A strict-correlation bound on the ground state of two electrons hopping on 5 sites of a triangular lattice

A finite lattice model has two spin-½ electrons, at most two per site. Along two unit vectors at 60°, the sites are A (1,0), B (0,1), C (1,1), D (0,2), E (1,2):

   A
  B C
   D E

The softened Coulomb pair energy 120/√(r² + 1) is rounded to w = 85, 60, 54 at squared distances r² = 1, 3, 4. A pair on one site has w = 120. A uniform field, adding 17 per unit of the first coordinate, gives the rounded site energies v = A 17, B 0, C 17, D 0, E 17. With n_i counting the particles on site i, the Hamiltonian is Ĥ = T + Σ v_i n_i + W, where W is the total repulsion and T hops with amplitude −t = −5 along the bonds AB, AC, BC, BD, CD, CE, DE. E₀ is its lowest eigenvalue.

Bounds are rounded outwards (lower ones down, upper ones up). Gaps come from the printed numbers.

The pair energies are
    A   B   C   D   E
A 120  85  85  60  54
B     120  85  85  60
C         120  85  85
D             120  85
E                 120

Upper bounds. Without hopping, a best configuration (list of occupied sites) is AD, with repulsion 60 and site energy 17, so E₀ ≤ 77. A trial vector from diagonalizing 25 states of least |S_z| gives E₀ ≤ 65.20, with ⟨n⟩ = A 0.37, B 0.56, C 0.14, D 0.56, E 0.37. Gaps are relative to the 11.80 that hopping gains.

Lower bounds. For any potential u, Ĥ = (T + Σ (v_i + u_i) n_i) + (W − Σ u_i n_i). The first part describes free fermions, and is at least the sum of its lowest filled levels, which are rounded down here. The second is classical, and is at least its minimum over the 15 configurations.
1. Take u = 0. The filled levels sum to −2·8.93 = −17.86. The classical minimum is 54, at AE. So E₀ ≥ 36.14 (gap 246%).
2. Take u = −v, which leaves bare hopping. The filled levels sum to −2·14.68 = −29.36. The classical minimum is 60 + 17 = 77, at AD (tied with BE). So E₀ ≥ 47.64 (gap 149%).
3. Take the mean field of the trial occupations, Σ_{j≠i} w_ij ⟨n_j⟩ + 60⟨n_i⟩, rounded and shifted: u = (0, 12, 32, 12, 0). The filled levels sum to 2·3.03 = 6.06. The classical minimum is 85 − 44 = 41, at BC (tied with CD). So E₀ ≥ 47.06 (gap 154%).
4. Maximize over u, which is Kohn–Sham theory with the strictly correlated functional, and round: u = (0, 21, 25, 21, 0). The filled levels sum to 2·8.49 = 16.98. The classical minimum is 60 − 21 = 39, at AD (tied with BC, BE and CD). So E₀ ≥ 55.98 (gap 78%).

Before u is rounded, mixtures of the free ground states and of the classical minima share one density, A 0.42, B 0.50, C 0.16, D 0.50, E 0.42 (uncertified). The determinant of the filled levels is itself a trial state, with energy at most 76.8. The gap of 9.22 has two sources: the trial vector lies 4.67 above step 4's sum of levels and 4.55 above its classical minimum. Eight of the vector's likeliest configurations are
configuration | repulsion W | Σu | W − Σu above its minimum | probability
AD | 60 | 21 | 0 | 0.263
BE | 60 | 21 | 0 | 0.263
BD | 85 | 42 | 4 | 0.202
AE | 54 | 0 | 15 | 0.076
BC | 85 | 46 | 0 | 0.052
CD | 85 | 46 | 0 | 0.052
AB | 85 | 21 | 25 | 0.020
DE | 85 | 21 | 25 | 0.020

Changing the hopping, with u optimized anew and each gap relative to that hopping's gain:
t | E₀ ≥, with u = 0 | E₀ ≥, best u | E₀ ≤ | gap
2 | 48.5 | 69.84 | 74.81 | 227%
5 | 36.1 | 55.98 | 65.20 | 78%
15 | −17.9 | 1.12 | 14.43 | 21%
50 | −221.4 | −201.95 | −187.22 | 5.6%
200 | −1101.4 | −1080.87 | −1066.44 | 1.3%